A particle in a wavy disc with the harmonic 3

A hard wall follows (0.8ρ cos t, ρ sin t), with ρ = 1 + 0.1 cos 3t. Bound the lowest eigenvalue λ of the continuum −∇² inside.

Bounds, including those on the sums u and v, are rounded outwards (lower ones down, upper ones up). Percentages come from the printed bounds.

The area is 0.804π, so Faber–Krahn gives λ ≥ 7.193. In polar coordinates, these two sums solve −∇²ψ = k²ψ exactly, for k = 2.71 and 2.8:

u = J₀(2.71r) + 0.07 J₁(2.71r) cos θ − 0.32 J₂(2.71r) cos 2θ + 0.59 J₃(2.71r) cos 3θ
v = J₀(2.8r) + 0.08 J₁(2.8r) cos θ − 0.29 J₂(2.8r) cos 2θ + 0.54 J₃(2.8r) cos 3θ

Along the part of the wall that symmetry doesn't repeat, with each term rounded to three decimals and left out if that gives zero:

t | r, θ | u on the wall | v on the wall
0° | 0.880, 0.0° | 0.010 + 0.037 − 0.137 + 0.115 = 0.025 | −0.030 + 0.040 − 0.128 + 0.113 = −0.005
15° | 0.873, 18.5° | 0.021 + 0.035 − 0.109 + 0.064 = 0.011 | −0.020 + 0.039 − 0.101 + 0.063 = −0.019
30° | 0.854, 35.8° | 0.047 + 0.030 − 0.042 − 0.032 = 0.003 | 0.007 + 0.034 − 0.039 − 0.032 = −0.030
45° | 0.842, 51.3° | 0.066 + 0.024 + 0.029 − 0.094 = 0.025 | 0.025 + 0.026 + 0.027 − 0.092 = −0.014
60° | 0.859, 65.2° | 0.041 + 0.016 + 0.087 − 0.105 = 0.039 | 0.017 + 0.081 − 0.103 = −0.005
75° | 0.918, 77.9° | −0.042 + 0.007 + 0.130 − 0.075 = 0.020 | −0.083 + 0.008 + 0.120 − 0.073 = −0.028
90° | 1.000, 90.0° | −0.147 + 0.151 = 0.004 | −0.185 + 0.139 = −0.046
105° | 1.058, 102.1° | −0.212 − 0.006 + 0.141 + 0.100 = 0.023 | −0.247 − 0.006 + 0.128 + 0.097 = −0.028
120° | 1.049, 114.8° | −0.203 − 0.012 + 0.100 + 0.160 = 0.045 | −0.238 − 0.012 + 0.091 + 0.155 = −0.004
135° | 0.970, 128.7° | −0.110 − 0.020 + 0.032 + 0.128 = 0.030 | −0.149 − 0.022 + 0.030 + 0.125 = −0.016
150° | 0.854, 144.2° | 0.047 − 0.030 − 0.042 + 0.032 = 0.007 | 0.007 − 0.034 − 0.039 + 0.032 = −0.034
165° | 0.757, 161.5° | 0.194 − 0.038 − 0.093 − 0.046 = 0.017 | 0.155 − 0.043 − 0.088 − 0.045 = −0.021
180° | 0.720, 180.0° | 0.252 − 0.041 − 0.109 − 0.072 = 0.030 | 0.215 − 0.046 − 0.103 − 0.071 = −0.005

A fine grid with a bound on the second derivative proves u ≥ 0.0022 and v ≤ −0.0033 on the whole wall. As v(0) = 1, a nodal domain of v lies inside, so λ ≤ 2.8² = 7.84. If u were negative somewhere inside, that nodal domain would have the level 2.71², and so by Faber–Krahn an area of at least 0.7874π. For r ≤ 0.15, |Jₘ(x)| ≤ (x/2)ᵐ/m! gives u ≥ J₀(0.4065) − 0.022 > 0. The remaining area 0.7815π is too small. So u is positive, and by Barta λ ≥ 2.71² = 7.3441. Linear programs for the coefficients, which must leave a margin for the gaps in the grid, give:

highest order | lower | upper | gap/upper | time
0 | 5.1 | 11.2 | 54% | 0.2 s
1 | 5.46 | 9.15 | 40% | 0.4 s
2 | 6.19 | 9.00 | 31% | 0.4 s
4 | 7.39 | 7.79 | 5.1% | 0.5 s
7 | 7.537 | 7.638 | 1.3% | 0.7 s
11 | 7.572 | 7.603 | 0.41% | 1.2 s
17 | 7.5853 | 7.5893 | 0.053% | 1.7 s

The best lower bound, 7.5853, beats Faber–Krahn by 5.5%.